A lower bound worked in full for 1,2-difluoroethane (FCH₂CH₂F) with C–F at 2 Å, (4e, 4o)

The model geometry is C2h, with these bond lengths in Å: C1–F1, C2–F2 1.37; C1–C2 1.53; C1–H1, C1–H2, C2–H3, C2–H4 1.09. Angles: F1–C1–C2 109°, H1–C1–C2 111°. Dihedrals: H1–C1–C2–F2 −62°, F1–C1–C2–F2 180°. From there C1–F1 and C2–F2 are set to 2 Å, the pieces moving rigidly. H is the Coulomb Hamiltonian of 4 electrons in the 4 natural orbitals of a ¹Ag CASSCF/6-31G solution, with 15 inner orbitals (6 ag, 2 bg, 2 au, 5 bu) kept full.

Orbitals (C2h labels; main atomic weights):
1 (bu): σ(C–F); F 2p 55%, C 2p 40%
2 (ag): σ(C–F); F 2p 77%, C 2p 21%
3 (bu): σ*(C–F); C 2p 46%, F 2p 45%
4 (ag): σ*(C–F); C 2p 64%, F 2p 22%

With E_pq = Σ_σ a†_pσ a_qσ, and leaving out the constant energy of the nuclei and inner orbitals, H = Σ h_pq E_pq + ½ Σ (pq|rs)(E_pq E_rs − δ_qr E_ps). The integrals below, rounded to whole millihartrees (mEh), define this finite model, whose lower bounds say nothing about the continuum. Those not related to them by permutation symmetry are zero.
h₁₁ = −1467, h₂₂ = −1445, h₃₃ = −1238, h₄₄ = −1051, h₁₃ = 88, h₂₄ = −118
(11|11) = 366, (22|22) = 406, (33|33) = 403, (44|44) = 398, (11|22) = 374, (11|33) = 379, (11|44) = 368, (22|33) = 389, (22|44) = 360, (33|44) = 389
(12|12) = 209, (13|13) = 126, (14|14) = 92, (23|23) = 147, (24|24) = 105, (34|34) = 178
(11|13) = −25, (11|24) = 29, (12|14) = 45, (12|23) = −132, (12|34) = −181, (13|22) = −79, (13|24) = −113, (13|33) = −32, (13|44) = 14, (14|23) = −100, (14|34) = −12, (22|24) = 76, (23|34) = 92, (24|33) = 38, (24|44) = −6

Enclose its lowest singlet energy E by a trial state and a certificate short enough to check.

Energy bounds are rounded outwards (lower ones down, upper ones up), and floors on eigenvalues and the certificate's constant are rounded down. Gaps come from the printed energies.

The determinant Φ with occupations |2200⟩ has E₀ = 2h₁₁ + 2h₂₂ + (11|11) + (22|22) + 4(11|22) − 2(12|12) = −3974. These orthogonal functions have its spin:
E₃₂²Φ/2, with coupling to Φ (23|23) = 147, lies −2h₂₂ + 2h₃₃ − (22|22) + (33|33) − 4(11|22) + 4(11|33) + 2(12|12) − 2(13|13) = 597 above it
E₃₁E₄₂Φ, with squared norm 4 and coupling to Φ 4(13|24) − 2(14|23) = −252
E₄₁²Φ/2, with coupling to Φ (14|14) = 92
E₃₁²E₄₂²Φ/4, with coupling to Φ 0
E₄₂Φ, with squared norm 2 and coupling to Φ 2h₂₄ + 4(11|24) − 2(12|14) + 2(22|24) = −58
On Φ and these, H − E₀ has the lower triangle [0; 147, 597; −252, 562, 3800; 92, 0, 562, 1016; 0, 92, −252, 147, 1397; −58, 184, 280, −90, 0, 1116]. The coefficients 1, −0.33, 0.12, −0.15, 0.06, 0.05 give E ≤ −3974 − 116.5099/1.1976 ≤ −4071.28. Full CI, which is numerically exact, gives E ≤ −4117.786, so the correlation energy E₀ − E is 143.786 mEh.

On 4 electrons, H is a sum over pairs of K = (h + h′)/3 + v, where h and h′ act on the pair's two electrons and v is their repulsion. A singlet has on average 3 singlet and 3 triplet pairs. Each costs at least K's lowest eigenvalue for its spin (the D condition). The normalized pair 11 has 2×(−1467)/3 + 366 = −612.0, and 12 has (−1467 − 1445)/3 + 374 ± 209. Here are K's blocks, as rounded lower triangles, each with a floor on its eigenvalues that was proved by exact elimination.
Singlet 11, 13, 22, 24, 33, 44: [−612.0; 6.1, −396.7; 209.0, −186.7, −557.3; 63.6, −281.0, 51.9, −367.0; 126.0, −3.8, 147.0, 130.1, −422.3; 92.0, −17.0, 105.0, −64.1, 178.0, −302.7] ≥ −868.7
Singlet 12, 14, 23, 34: [−387.7; 34.7, −379.3; −181.7, −294.0, −358.3; −213.0, 31.3, 90.7, −196.0] ≥ −700.7
Triplet 12, 14, 23, 34: [−805.7; −55.3, −563.3; −82.3, −68.0, −652.3; −13.0, 55.3, 93.3, −552.0] ≥ −868.9
Triplet 13, 24: [−648.7; −81.0, −577.0] ≥ −701.5
So E ≥ −3×868.7 − 3×868.9 = −5212.8, a gap of 762% of the correlation energy.

Holes give the Q condition. The full shell has the Fock elements F₁₁ = −1467 + 366 + 2×374 − 209 + 2×379 − 126 + 2×368 − 92 = 714, F₂₂ = −1445 + 406 + 2×374 − 209 + 2×389 − 147 + 2×360 − 105 = 746, F₃₃ = −1238 + 403 + 2×379 − 126 + 2×389 − 147 + 2×389 − 178 = 1028, F₄₄ = −1051 + 398 + 2×368 − 92 + 2×360 − 105 + 2×389 − 178 = 1206, F₁₃ = 45 and F₂₄ = −51, and the energy tr(h + F) = −1507. Its 4 holes have −F for h and the same repulsion, and form 3 singlet and 3 triplet pairs.
Singlet 11, 13, 22, 24, 33, 44: [−110.0; −56.6, −75.7; 209.0, −186.7, −91.3; 63.6, −281.0, 131.5, −185.7; 126.0, −66.5, 147.0, 130.1, −282.3; 92.0, −17.0, 105.0, 15.6, 178.0, −406.0] ≥ −547.3
Singlet 12, 14, 23, 34: [96.3; 91.0, −180.0; −226.0, −294.0, −55.3; −213.0, −13.0, 147.0, −177.7] ≥ −446.6
Triplet 12, 14, 23, 34: [−321.7; 1.0, −364.0; −38.0, −68.0, −349.3; −13.0, 11.0, 37.0, −533.7] ≥ −544.5
Triplet 13, 24: [−327.7; −81.0, −395.7] ≥ −449.6
So E ≥ −1507 − 3×547.3 − 3×544.5 = −4782.4, a gap of 462%.

Subtracting squares first does better. Let γ_pq = ⟨E_pq⟩ and Γ_pq,rs = Σ_στ ⟨a†_pσ a†_qτ a_sτ a_rσ⟩ = Γ_qp,sr = Γ_rs,pq in a real state, so that ⟨H⟩ = Σ h_pq γ_pq + ½ Σ (pr|qs) Γ_pq,rs. ‖B‖² is ⟨B†B⟩ summed over any spin components, P†_pq = a†_p↑a†_q↓ + a†_q↑a†_p↓ (one term if p = q), and σ_pq = a†_p σ a_q with Pauli's matrices.
s₁ = ‖P†₁₂ − 0.79P†₂₃ − 0.36P†₃₄ + 0.34P†₁₄‖² = 3.7386 − 1.1156γ₁₁ − 1.6241γ₂₂ − 0.7537γ₃₃ − 0.2452γ₄₄ + 1.8248γ₁₃ − 1.2488γ₂₄ + Γ₁₂,₁₂ + Γ₁₂,₂₁ + 0.1156Γ₁₄,₁₄ + 0.1156Γ₁₄,₄₁ + 0.6241Γ₂₃,₂₃ + 0.6241Γ₂₃,₃₂ + 0.1296Γ₃₄,₃₄ + 0.1296Γ₃₄,₄₃ + 0.68Γ₁₂,₁₄ − 1.58Γ₁₂,₂₃ − 1.58Γ₁₂,₃₂ − 0.72Γ₁₂,₃₄ + 0.68Γ₁₂,₄₁ − 0.72Γ₁₂,₄₃ − 0.5372Γ₁₄,₂₃ − 0.5372Γ₁₄,₃₂ − 0.2448Γ₁₄,₃₄ − 0.2448Γ₁₄,₄₃ + 0.5688Γ₂₃,₃₄ + 0.5688Γ₂₃,₄₃
s₂ = ‖P†₁₁ + 0.9P†₂₂ + 0.34P†₃₃ + 0.28P†₄₄‖² = 2.004 − γ₁₁ − 0.81γ₂₂ − 0.1156γ₃₃ − 0.0784γ₄₄ + 0.5Γ₁₁,₁₁ + 0.405Γ₂₂,₂₂ + 0.0578Γ₃₃,₃₃ + 0.0392Γ₄₄,₄₄ + 0.9Γ₁₁,₂₂ + 0.34Γ₁₁,₃₃ + 0.28Γ₁₁,₄₄ + 0.306Γ₂₂,₃₃ + 0.252Γ₂₂,₄₄ + 0.0952Γ₃₃,₄₄
s₃ = ‖P†₁₁ − 0.9P†₁₃ + 0.4P†₂₄ + 0.15P†₃₃‖² = 2.9625 − 1.81γ₁₁ − 0.16γ₂₂ − 0.8325γ₃₃ − 0.16γ₄₄ + 2.07γ₁₃ + 0.5Γ₁₁,₁₁ + 0.81Γ₁₃,₁₃ + 0.81Γ₁₃,₃₁ + 0.16Γ₂₄,₂₄ + 0.16Γ₂₄,₄₂ + 0.01125Γ₃₃,₃₃ − 1.8Γ₁₁,₁₃ + 0.8Γ₁₁,₂₄ + 0.15Γ₁₁,₃₃ − 0.72Γ₁₃,₂₄ − 0.27Γ₁₃,₃₃ − 0.72Γ₁₃,₄₂ + 0.12Γ₂₄,₃₃
s₄ = ‖E₁₂ − E₃₄ + 0.48E₂₁ − 0.44E₄₃‖² = 0.2304γ₁₁ + γ₂₂ + 0.1936γ₃₃ + γ₄₄ + 1.2304Γ₁₂,₂₁ + 1.1936Γ₃₄,₄₃ + 0.96Γ₁₁,₂₂ − 1.84Γ₁₃,₂₄ − 2.4224Γ₁₄,₂₃ + 0.88Γ₃₃,₄₄
s₅ = ‖P†₂₂ − 0.69P†₁₃ + 0.58P†₂₄ + 0.23P†₃₃‖² = 2.6779 − 0.4761γ₁₁ − 1.3364γ₂₂ − 0.529γ₃₃ − 0.3364γ₄₄ + 0.3174γ₁₃ − 1.16γ₂₄ + 0.4761Γ₁₃,₁₃ + 0.4761Γ₁₃,₃₁ + 0.5Γ₂₂,₂₂ + 0.3364Γ₂₄,₂₄ + 0.3364Γ₂₄,₄₂ + 0.02645Γ₃₃,₃₃ − 1.38Γ₁₃,₂₂ − 0.8004Γ₁₃,₂₄ − 0.3174Γ₁₃,₃₃ − 0.8004Γ₁₃,₄₂ + 1.16Γ₂₂,₂₄ + 0.23Γ₂₂,₃₃ + 0.2668Γ₂₄,₃₃
s₆ = ‖σ₁₁ + 0.8σ₂₂‖² = 3γ₁₁ + 1.92γ₂₂ − 3Γ₁₁,₁₁ − 1.6Γ₁₂,₁₂ − 3.2Γ₁₂,₂₁ − 1.92Γ₂₂,₂₂
s₇ = ‖E₂₃ − 0.96E₁₂ + 0.55E₄₃ + 0.28E₃₂‖² = γ₂₂ + 1.3025γ₃₃ + 0.9216Γ₁₂,₂₁ + 1.0784Γ₂₃,₃₂ + 0.3025Γ₃₄,₄₃ − 0.5376Γ₁₂,₂₃ − 1.92Γ₁₃,₂₂ − 1.056Γ₁₃,₂₄ + 0.56Γ₂₂,₃₃ + 1.1Γ₂₃,₃₄ + 0.308Γ₂₄,₃₃
s₈ = ‖E₂₄ − 0.6E₁₃ − 0.32E₃₁ + 0.28E₄₂‖² = 0.1024γ₁₁ + 0.0784γ₂₂ + 0.36γ₃₃ + γ₄₄ + 0.4624Γ₁₃,₃₁ + 1.0784Γ₂₄,₄₂ + 0.384Γ₁₁,₃₃ − 0.976Γ₁₂,₃₄ − 1.3792Γ₁₄,₃₂ + 0.56Γ₂₂,₄₄
s₉ = ‖P†₂₃ + 0.93P†₁₂ − 0.69P†₁₄ − 0.26P†₃₄‖² = 4.8172 − 1.341γ₁₁ − 1.8649γ₂₂ − 1.0676γ₃₃ − 0.5437γ₄₄ − 2.2188γ₁₃ + 1.8034γ₂₄ + 0.8649Γ₁₂,₁₂ + 0.8649Γ₁₂,₂₁ + 0.4761Γ₁₄,₁₄ + 0.4761Γ₁₄,₄₁ + Γ₂₃,₂₃ + Γ₂₃,₃₂ + 0.0676Γ₃₄,₃₄ + 0.0676Γ₃₄,₄₃ − 1.2834Γ₁₂,₁₄ + 1.86Γ₁₂,₂₃ + 1.86Γ₁₂,₃₂ − 0.4836Γ₁₂,₃₄ − 1.2834Γ₁₂,₄₁ − 0.4836Γ₁₂,₄₃ − 1.38Γ₁₄,₂₃ − 1.38Γ₁₄,₃₂ + 0.3588Γ₁₄,₃₄ + 0.3588Γ₁₄,₄₃ − 0.52Γ₂₃,₃₄ − 0.52Γ₂₃,₄₃

In ⟨H⟩ − 163.5s₁ − 163.5s₂ − 61s₃ − 46s₄ − 128s₅ − 13.2s₆ − 31s₇ − 26s₈ − 10.5s₉, these coefficients change:
constant: −3.7386×163.5 − 2.004×163.5 − 2.9625×61 − 2.6779×128 − 4.8172×10.5 ≥ −1512.98
γ₁₁: −1467 + 1.1156×163.5 + 163.5 + 1.81×61 − 0.2304×46 + 0.4761×128 − 3×13.2 − 0.1024×26 + 1.341×10.5 ≈ −988.53
γ₂₂: −1445 + 1.6241×163.5 + 0.81×163.5 + 0.16×61 − 46 + 1.3364×128 − 1.92×13.2 − 31 − 0.0784×26 + 1.8649×10.5 ≈ −951.01
γ₃₃: −1238 + 0.7537×163.5 + 0.1156×163.5 + 0.8325×61 − 0.1936×46 + 0.529×128 − 1.3025×31 − 0.36×26 + 1.0676×10.5 ≈ −1024.81
γ₄₄: −1051 + 0.2452×163.5 + 0.0784×163.5 + 0.16×61 − 46 + 0.3364×128 − 26 + 0.5437×10.5 ≈ −1011.56
γ₁₃: 176 − 1.8248×163.5 − 2.07×61 − 0.3174×128 + 2.2188×10.5 ≈ −265.95
γ₂₄: −236 + 1.2488×163.5 + 1.16×128 − 1.8034×10.5 ≈ 97.72
Γ₁₁,₁₁: 183 − 0.5×163.5 − 0.5×61 + 3×13.2 = 110.35
Γ₁₂,₁₂: 374 − 163.5 + 1.6×13.2 − 0.8649×10.5 ≈ 222.54
Γ₁₂,₂₁: 209 − 163.5 − 1.2304×46 + 3.2×13.2 − 0.9216×31 − 0.8649×10.5 ≈ −6.51
Γ₁₃,₁₃: 379 − 0.81×61 − 0.4761×128 ≈ 268.65
Γ₁₃,₃₁: 126 − 0.81×61 − 0.4761×128 − 0.4624×26 ≈ 3.63
Γ₁₄,₁₄: 368 − 0.1156×163.5 − 0.4761×10.5 ≈ 344.1
Γ₁₄,₄₁: 92 − 0.1156×163.5 − 0.4761×10.5 ≈ 68.1
Γ₂₂,₂₂: 203 − 0.405×163.5 − 0.5×128 + 1.92×13.2 ≈ 98.13
Γ₂₃,₂₃: 389 − 0.6241×163.5 − 10.5 ≈ 276.46
Γ₂₃,₃₂: 147 − 0.6241×163.5 − 1.0784×31 − 10.5 ≈ 1.03
Γ₂₄,₂₄: 360 − 0.16×61 − 0.3364×128 ≈ 307.18
Γ₂₄,₄₂: 105 − 0.16×61 − 0.3364×128 − 1.0784×26 ≈ 24.14
Γ₃₃,₃₃: 201.5 − 0.0578×163.5 − 0.01125×61 − 0.02645×128 ≈ 187.98
Γ₃₄,₃₄: 389 − 0.1296×163.5 − 0.0676×10.5 ≈ 367.1
Γ₃₄,₄₃: 178 − 0.1296×163.5 − 1.1936×46 − 0.3025×31 − 0.0676×10.5 ≈ 91.82
Γ₄₄,₄₄: 199 − 0.0392×163.5 ≈ 192.59
Γ₁₁,₁₃: −50 + 1.8×61 = 59.8
Γ₁₁,₂₂: 209 − 0.9×163.5 − 0.96×46 = 17.69
Γ₁₁,₂₄: 90 − 0.8×61 = 41.2
Γ₁₁,₃₃: 126 − 0.34×163.5 − 0.15×61 − 0.384×26 ≈ 51.28
Γ₁₁,₄₄: 92 − 0.28×163.5 = 46.22
Γ₁₂,₁₄: 58 − 0.68×163.5 + 1.2834×10.5 ≈ −39.7
Γ₁₂,₂₃: −264 + 1.58×163.5 + 0.5376×31 − 1.86×10.5 ≈ −8.53
Γ₁₂,₃₂: −158 + 1.58×163.5 − 1.86×10.5 = 80.8
Γ₁₂,₃₄: −226 + 0.72×163.5 + 0.976×26 + 0.4836×10.5 ≈ −77.83
Γ₁₂,₄₁: 90 − 0.68×163.5 + 1.2834×10.5 ≈ −7.7
Γ₁₂,₄₃: −200 + 0.72×163.5 + 0.4836×10.5 ≈ −77.2
Γ₁₃,₂₂: −264 + 1.38×128 + 1.92×31 = −27.84
Γ₁₃,₂₄: −362 + 0.72×61 + 1.84×46 + 0.8004×128 + 1.056×31 ≈ −98.25
Γ₁₃,₃₃: −64 + 0.27×61 + 0.3174×128 ≈ −6.9
Γ₁₃,₄₂: −200 + 0.72×61 + 0.8004×128 ≈ −53.63
Γ₁₄,₂₃: −362 + 0.5372×163.5 + 2.4224×46 + 1.38×10.5 ≈ −148.25
Γ₁₄,₃₂: −226 + 0.5372×163.5 + 1.3792×26 + 1.38×10.5 ≈ −87.82
Γ₁₄,₃₄: 28 + 0.2448×163.5 − 0.3588×10.5 ≈ 64.26
Γ₁₄,₄₃: −24 + 0.2448×163.5 − 0.3588×10.5 ≈ 12.26
Γ₂₂,₂₄: 152 − 1.16×128 = 3.52
Γ₂₂,₃₃: 147 − 0.306×163.5 − 0.23×128 − 0.56×31 ≈ 50.17
Γ₂₂,₄₄: 105 − 0.252×163.5 − 0.56×26 ≈ 49.24
Γ₂₃,₃₄: 184 − 0.5688×163.5 − 1.1×31 + 0.52×10.5 ≈ 62.36
Γ₂₃,₄₃: 76 − 0.5688×163.5 + 0.52×10.5 ≈ −11.54
Γ₂₄,₃₃: 184 − 0.12×61 − 0.2668×128 − 0.308×31 ≈ 132.98
Γ₃₃,₄₄: 178 − 0.0952×163.5 − 0.88×46 ≈ 121.95
Sharing each, unrounded, among its equal moments gives new integrals, and a new K.
Singlet 11, 13, 22, 24, 33, 44: [−438.32; −20.40, −398.84; 17.69, −19.69, −437.75; 29.13, −75.94, 25.52, −322.87; 51.28, −67.57, 50.17, 94.03, −307.25; 46.22, −16.97, 49.24, 14.55, 121.95, −289.19] ≥ −456.42
Singlet 12, 14, 23, 34: [−430.48; −7.42, −254.50; −8.19, −118.03, −381.12; −77.51, −6.07, 41.70, −219.87] ≥ −456.35
Triplet 12, 14, 23, 34: [−417.46; 0.29, −390.70; −0.34, −30.21, −383.17; −0.31, −18.33, 20.66, −403.51] ≥ −417.48
Triplet 13, 24: [−406.09; −22.31, −371.15] ≥ −416.96
So E ≥ −1512.98 − 3×456.42 − 3×417.48 = −4134.68, a gap of 12%, and with the short trial state −4134.68 ≤ E ≤ −4071.28.

What each square buys, with the weights optimized afresh each time:
square | E ≥ with those up to it | E ≥ with all but it
s₁ | −4553 | −4501
s₂ | −4370 | −4332
s₃ | −4335 | −4214.6
s₄ | −4305.9 | −4289.2
s₅ | −4222.4 | −4232.2
s₆ | −4179.7 | −4214.5
s₇ | −4169.7 | −4164.6
s₈ | −4142.7 | −4162.0
s₉ | −4133.7 | −4142.7

A semidefinite program over all squares of aa, a†a† and a†a (DQG) certifies −4118.694 (a gap of 0.63%, in 0.01 s). Adding T1 and T2′, the sums of two squares of cubic operators whose three-electron terms cancel, gives −4117.787 (exact but for rounding).